Ground-state bootstrap of a double well coupled to two harmonic modes

On the whole of ℝ³, with ħ = 1, H = ½(p_x² + p_y² + p_z²) + V and
  V = (x² − 2)² + x + (y − x)² + (z − x²/4)².
Bound the ground energy E₀ on both sides.

Bounds, including derived ones, are rounded outwards (lower ones down, upper ones up). Widths, growth factors and percentages come from the printed numbers, and keep two significant digits.

Expanded, V = 1.0625x⁴ − 0.5x²z − 3x² − 2xy + y² + z² + x + 4. The partial derivatives of V are
  V_x = 4.25x³ − xz − 6x − 2y + 1
  V_y = −2x + 2y
  V_z = −0.5x² + 2z
Stationarity, ⟨[H, O]⟩ = 0, gives
  O = xp_x: ⟨p_x²⟩ = 4.25⟨x⁴⟩ − ⟨x²z⟩ − 6⟨x²⟩ − 2⟨xy⟩ + ⟨x⟩
  O = yp_y: ⟨p_y²⟩ = −2⟨xy⟩ + 2⟨y²⟩
  O = zp_z: ⟨p_z²⟩ = −0.5⟨x²z⟩ + 2⟨z²⟩
  O = p_x: 4.25⟨x³⟩ − ⟨xz⟩ − 6⟨x⟩ − 2⟨y⟩ + 1 = 0
  O = p_y: −2⟨x⟩ + 2⟨y⟩ = 0
So E₀ = ⟨ε⟩, with ε = 3.1875x⁴ − 1.25x²z − 6x² − 4xy + 2y² + 2z² + 1.5x + 4.

Every state has ⟨O†O⟩ ≥ 0, and the ground state also has ⟨O†[H, O]⟩ ≥ 0, as O cannot lower its energy. For O = ∂_x + W, with a polynomial W, these are ⟨P⟩ ≥ 0 and ⟨N⟩ ≥ 0, where
  P = xV_x + W² − W_x, N = ½V_xx − 2WV_x + 0.5|∇W|², and likewise in the other variables.

From below:
  O = ∂_x + 1.9 + 0.93x − 0.91y + 0.03z − 0.98x²: P₁ = 5.2104x⁴ − 1.8228x³ + 1.7836x²y − 1.0588x²z − 8.8591x² − 3.6926xy + 0.0558xz + 0.8281y² − 0.0546yz + 0.0009z² + 6.494x − 3.458y + 0.114z + 2.68
  O = ∂_y + 1.7 − x + y + 0.01z − 0.84x²: P₂ = 0.7056x⁴ + 1.68x³ − 1.68x²y − 0.0168x²z − 1.856x² − 4xy − 0.02xz + 3y² + 0.02yz + 0.0001z² − 3.4x + 3.4y + 0.034z + 1.89
  O = ∂_z − 0.06 − 0.01x + 0.01y + 1.4z − 0.32x²: P₃ = 0.1024x⁴ + 0.0064x³ − 0.0064x²y − 1.396x²z + 0.0385x² − 0.0002xy − 0.028xz + 0.0001y² + 0.028yz + 3.96z² + 0.0012x − 0.0012y − 0.168z − 1.3964
  ε − 0.5P₁ − 0.5P₂ − 0.5P₃ = 0.1783x⁴ + 0.0682x³ − 0.0486x²y − 0.0142x²z − 0.6617x² − 0.1536xy − 0.0039xz + 0.0859y² + 0.0033yz + 0.0195z² − 0.0476x + 0.0296y + 0.01z + 2.4132
This equals 1.58 + vᵀGv, where the positive pivots of G's Gaussian elimination show that it is a sum of squares:
  v = (z, y, x², x, 1), G = [0.0195, 0.00165, −0.0071, −0.00195, 0.005; 0.00165, 0.0859, −0.0243, −0.0768, 0.0148; −0.0071, −0.0243, 0.1783, 0.0341, −0.37; −0.00195, −0.0768, 0.0341, 0.0783, −0.0238; 0.005, 0.0148, −0.37, −0.0238, 0.8332], pivots ≈ 0.020, 0.086, 0.17, 0.0087, 0.017
Hence E₀ ≥ 1.58.

Give weight 1 to x and weight 2 to y, z and each momentum. Both conditions, for all O up to a total weight, and stationarity, for products of two such O, form a semidefinite program in the moments. Its least and greatest ⟨H⟩ bound E₀, and its duals are checked exactly. The width between the bounds is relative to the zero-point energy, E₀ − min V ≈ 3.56.

constraints | free moments | lower | upper | width | seconds
⟨V⟩ with position moments only | 13 | −1.4442 | none | — | 0.007
weight 2, without ⟨O†[H, O]⟩ ≥ 0 | 9 | 1.70 | none | — | 0.01
weight 2 (8 operators) | 10 | 1.70 | 5.02 | 0.93 | 0.02
weight 3 (14 operators) | 28 | 2.099 | 4.76 | 0.75 | 0.05
weight 4 (35 operators) | 60 | 2.1126790 | 2.160 | 0.013 | 0.6
weight 5 (56 operators) | 136 | 2.11268239 | 2.11268340 | 2.8×10⁻⁷ | 5

Trial states give E₀ ≤ 2.163 (Hartree product) and E₀ ≤ 2.11268311 (24 oscillator states a variable). The bootstrap's upper bound passes the first at weight 4.

With constraints left out at weight 4, each bound's distance from the opposite end of the best interval, [2.11268239, 2.11268311], grows by the factor in brackets:

restriction | lower | upper
momenta appear in no product | 2.100 (×3100) | 4.85 (×58)
no product of two momenta | 2.1126732 (×2.4) | 4.47 (×50)
⟨O†O⟩ only to weight 3 | 2.112661 (×5.4) | 4.43 (×49)
no O of weight 4 acts on y | 2.112657 (×6.4) | 3.80 (×36)
no O of weight 4 acts on z | 2.1126751 (×1.9) | 3.49 (×29)

The same constraints bound other means. The further columns are uncertified.

mean of | certified at weight 4 | a loose optimum at weight 2, without ⟨O†[H, O]⟩ ≥ 0 | Hartree product state
x | [−1.339, −1.292] | −0.062 | −1.34
y | [−1.339, −1.292] | −0.062 | −1.34
z | [0.4781, 0.4807] | 0.50 | 0.48
x² | [1.912, 1.923] | 2.00 | 1.93
y² | [2.158, 2.169] | 2.03 | 2.16
z² | [0.5925, 0.5946] | 0.61 | 0.59
xy | [1.817, 1.829] | 1.77 | 1.81
yz | [−0.659, −0.638] | −0.083 | −0.65
xz | [−0.667, −0.646] | −0.086 | −0.65

The covariance of x and y is in [0.02, 0.16], so they are correlated. A Gaussian with variances 0.12, 0.35 and 0.35, centred at (−1.3, −1.3, 0.48), gives E₀ ≤ 2.2054, above the best upper bound by 2.6% of the zero-point energy. The harmonic approximation min V + ½Σω, with min V ≈ −1.444 and ω ≈ 1.30, 1.41, 4.63, gives 2.226, which is provably too high.